Closed-form bounds for a benzenoid C₃₀H₁₈ hydrocarbon of seven rings in the Hubbard model

The molecule is C₃₀H₁₈, with the SMILES c1ccc2cc3c(cc2c1)c1ccc2ccccc2c1c1c2ccccc2ccc31. Its 30 carbons, numbered in that order, have one π orbital each, and the 36 bonds are 1–2–…–10, 11–12–…–30, 1–10, 4–9, 6–30, 7–11, 11–20, 14–19, 21–30 and 22–27. The Hamiltonian is H = −t Σ hᵢⱼ + U Σ nᵢ↑nᵢ↓, where hᵢⱼ = Σσ (c†ᵢσ cⱼσ + h.c.) hops along a bond. Here t = 1 and U = 1, so energies are in units of t.

We bracket E₀, the lowest energy of this finite lattice model with 30 π electrons, from the bond graph and its spectrum. Working figures are rounded, while bounds come from interval arithmetic.

Bounds are rounded outwards (lower ones down, upper ones up), and working figures to the nearest. Gaps and percentages come from the printed bounds.

The graph is bipartite, with the 15 atoms 1, 3, 5, 7, 9, 12, 14, 16, 18, 20, 22, 24, 26, 28 and 30 on one sublattice and 15 on the other, so by Lieb's theorem the ground state has spin 0. Its adjacency matrix A has no zero eigenvalues, and the eigenvalues are ±x, where y = x² solves y¹⁵ − 36y¹⁴ + 576y¹³ − … − 961 = 0. So x = 2.6184, 2.3037, 2.2605, 1.9628, 1.6999, 1.5610, 1.4405, 1.3426, 1.1832, 1.1758, 1.0579, 0.8018, 0.7334, 0.6557 and 0.3977. Dropping the repulsion gives E₀ ≥ −2Σx ≥ −42.390.

At half filling the repulsion equals 0.5Σ(nᵢ − 1)². Give each atom all of its repulsion and half of each hop. Its d neighbours act as one orbital with hopping √d/2, so that star's lowest energy is 0.25 − √(0.0625 + d). With 18 of degree 2 and 12 of degree 3, E₀ ≥ −18×1.1862 − 12×1.5000 = −39.3516.

Langer and Mattis's bound splits H − 7.5 by spin, into two copies of Tσ + 0.25Σsᵢ(nᵢσ − ½), where Tσ is one spin's hopping and sᵢ = 2nᵢ,−σ − 1 = ±1 is conserved. With s the diagonal matrix of those signs, each is at least −½tr√(A² + 0.0625 − 0.25(As + sA)). Changing sign on one sublattice reverses only the last term, so by concavity it can be dropped:
E₀ ≥ 7.5 − tr√(A² + 0.0625) ≈ 7.5 − 2(2.6303 + 2.3172 + 2.2743 + 1.9787 + 1.7182 + 1.5809 + 1.4620 + 1.3657 + 1.2093 + 1.2021 + 1.0870 + 0.8399 + 0.7748 + 0.7017 + 0.4698) = −35.7238, and the certified bound is E₀ ≥ −35.724.

From above, the free determinant has double occupancy 1/4 on each atom, so E₀ ≤ 7.5 − 2Σx ≤ −34.889.

The free determinant Φ can also be mixed with Σ(nᵢ↑ − ½)(nᵢ↓ − ½)Φ. Φ's bond orders pᵢⱼ = (sign A)ᵢⱼ are 0.595 (1–2), 0.730 (1–10), 0.546 (3–4), 0.582 (4–5), 0.498 (4–9), 0.648 (5–6), 0.507 (6–7), 0.438 (6–30), 0.551 (11–12), 0.592 (11–20), 0.743 (12–13), 0.530 (13–14), 0.565 (14–15), 0.529 (14–19), 0.715 (15–16), 0.613 (16–17), 0.712 (17–18), 0.576 (18–19), 0.494 (19–20) and 0.470 (20–21) up to symmetry. Before rounding, they have Σp⁴ = 5.047 over all pairs and Σp³ = 7.836 over bonds. By Wick's theorem the new state has norm² v = (30 + 2×5.047)/16 = 2.506, and lies (42.390 + 2×7.836)/(4v) = 5.792 above Φ. This two-state mixture has about −34.890 + 2.896 − √(2.896² + v), and gives E₀ ≤ −35.294.

With the two-state mixture, −35.724 ≤ E₀ ≤ −35.294, a gap of 1.2% of that state's binding energy from separate atoms. The ground state is also a trial state at any other U′, with energy E₀ + (U′ − 1)D, where D = Σ⟨nᵢ↑nᵢ↓⟩. Langer and Mattis's bound is −42.390 at U′ = 0 and −30.522 at U′ = 2, so (−30.522 + 35.294)/1 ≤ D ≤ (−35.294 + 42.390)/1. The mean double occupancy D/30 therefore lies between 0.159 and 0.237.